Consistent marginals for the spin-3/2 XXZ chain with single-ion anisotropy

Each site n ∈ ℤ has a spin Sₙ of length 3/2 (ħ = 1), and

H = Σₙ [SˣₙSˣₙ₊₁ + SʸₙSʸₙ₊₁ + 0.5 [SᶻₙSᶻₙ₊₁ + (Sᶻₙ)²]].

Bound the ground-state energy per site, e, by requiring a cluster's density matrix to look translation invariant.

Gaps and percentages come from the printed, rounded numbers, unless stated otherwise.

On S₁S₂S₃, sharing each term equally among its copies gives

K = (1/2) (Sˣ₁Sˣ₂ + Sʸ₁Sʸ₂ + Sˣ₂Sˣ₃ + Sʸ₂Sʸ₃) + (1/4) (Sᶻ₁Sᶻ₂ + Sᶻ₂Sᶻ₃) + (1/6) [(Sᶻ₁)² + (Sᶻ₂)² + (Sᶻ₃)²],

whose translates add up to H. The lowest sectors of K begin at −2.4023 for total Sᶻ = ±½ (12 states), −2.018 for ±3/2 (10) and −1.145 for ±5/2 (6). So e ≥ −2.4023 (bounds are verified and rounded outwards). Averaged over translations, the true state has the same reduced density matrix (marginal) on S₁S₂ and S₂S₃, and minimizing ⟨K⟩ under that condition raises the bound to −2.3715. To see what matters, each row below requires one more operator to have the same mean on all its copies in the cluster. Each was picked for its gain and simplicity, from up to 13 tried at that step.

operator | copies' means in the previous optimal density matrix | e ≥ | part of the full gain so far
(Sᶻₙ)² | 0.56, 0.74, 0.56 | −2.3718 | 99%

The multipliers of these conditions add terms that cancel between translates. Rounded, they give the certificate

K′ = 0.5 (Sˣ₁Sˣ₂ + Sʸ₁Sʸ₂) + 0.5 (Sˣ₂Sˣ₃ + Sʸ₂Sʸ₃) + 0.25 Sᶻ₁Sᶻ₂ + 0.25 Sᶻ₂Sᶻ₃ + 0.5 (Sᶻ₂)².

The lowest sectors of K′ begin at −2.3718 for total Sᶻ = ±½, −2.132 for ±3/2 and −1.477 for ±5/2. The lowest is a root of 256λ⁴ − 320λ³ − 1716λ² + 1491λ + 819. So e ≥ −2.3718. The full −2.3715 uses all the conditions, in a separate certificate.

On S₁…S₄, equal shares give −2.3719, and equal marginals on S₁S₂S₃ and S₂S₃S₄ give −2.3155.

operator | copies' means in the previous optimal density matrix | e ≥ | part of the full gain so far | lost if only this row is dropped (from unrounded values)
SˣₙSˣₙ₊₁(Sᶻₙ₊₂)² + SʸₙSʸₙ₊₁(Sᶻₙ₊₂)² | −1.74, −1.11 | −2.3408 | 55% | under 0.1%
(Sᶻₙ)² | 0.55, 0.69, 0.61, 0.66 | −2.3227 | 87% | 20%
SˣₙSˣₙ₊₁ + SʸₙSʸₙ₊₁ | −2.505, −2.433, −2.503 | −2.3155 | 100% | 13%

Rounded, the multipliers of these conditions give

K″ = 0.2 (Sˣ₁Sˣ₂ + Sʸ₁Sʸ₂) + 0.55 (Sˣ₂Sˣ₃ + Sʸ₂Sʸ₃) + 0.25 (Sˣ₃Sˣ₄ + Sʸ₃Sʸ₄) + 0.15 Sᶻ₁Sᶻ₂ + 0.2 Sᶻ₂Sᶻ₃ + 0.15 Sᶻ₃Sᶻ₄ + 0.25 (Sᶻ₂)² + 0.25 (Sᶻ₃)².

The multiplier of SˣₙSˣₙ₊₁(Sᶻₙ₊₂)² + SʸₙSʸₙ₊₁(Sᶻₙ₊₂)² rounds to zero. The lowest sectors of K″ begin at −2.31663 for total Sᶻ = 0, −2.265 for ±1 and −2.095 for ±2. So e ≥ −2.3167. The last row's −2.3155 uses the multipliers before rounding, in a separate certificate.

Matrix-product states of bond dimension χ give e ≤ −2.166 (χ = 2), −2.200 (χ = 4), −2.206 (χ = 8) and −2.207 (χ = 16 to 32). The best product state found has −1.904, so the correlation energy is about 0.303. The table's three lower bounds impose no condition, equal means for the terms of H, and equal marginals. The gap from the third to −2.207 is given relative to the correlation energy.

cluster | states | no condition | terms of H | marginals | gap | time
S₁S₂ | 16 | −2.803 | −2.803 | −2.803 | 197% | 0.3 s
S₁S₂S₃ | 64 | −2.4023 | −2.3718 | −2.3715 | 54% | 0.1 s
S₁…S₄ | 256 | −2.3719 | −2.3155 | −2.3155 | 36% | 0.2 s

Hence −2.3155 ≤ e ≤ −2.207. The lower bound comes from the marginals on S₁…S₄, by a separate certificate that is not printed. On S₁…S₄, operators outside H add nothing to the digits of −2.3155.

uncertified mean | optimum on 3 spins | on 4 | trial state
SˣₙSˣₙ₊₁ + SʸₙSʸₙ₊₁ | −2.527 | −2.479 | −2.397
SᶻₙSᶻₙ₊₁ | −0.324 | −0.313 | −0.271
(Sᶻₙ)² | 0.634 | 0.640 | 0.651

The optimum has entropy 1.00 bits on S₁S₂S₃ but 1.80 on S₁S₂, a drop that no translation-invariant state can have. On S₁…S₄ the drop is 1.7 bits.

With coefficient g on O = (Sᶻₙ)², equal marginals within S₁…S₄ and freshly optimized trial states with χ ≤ 16 give:

g | e ≥ | e ≤ | product state | gap | ⟨O⟩ at the optimum | in the trial state
0.25 | −2.484 | −2.377 | −2.070 | 35% | 0.711 | 0.717
0.5 | −2.3155 | −2.207 | −1.904 | 36% | 0.640 | 0.651
0.75 | −2.163 | −2.051 | −1.750 | 37% | 0.583 | 0.596
1 | −2.024 | −1.908 | −1.606 | 38% | 0.536 | 0.550
1.5 | −1.775 | −1.652 | −1.347 | 40% | 0.465 | 0.477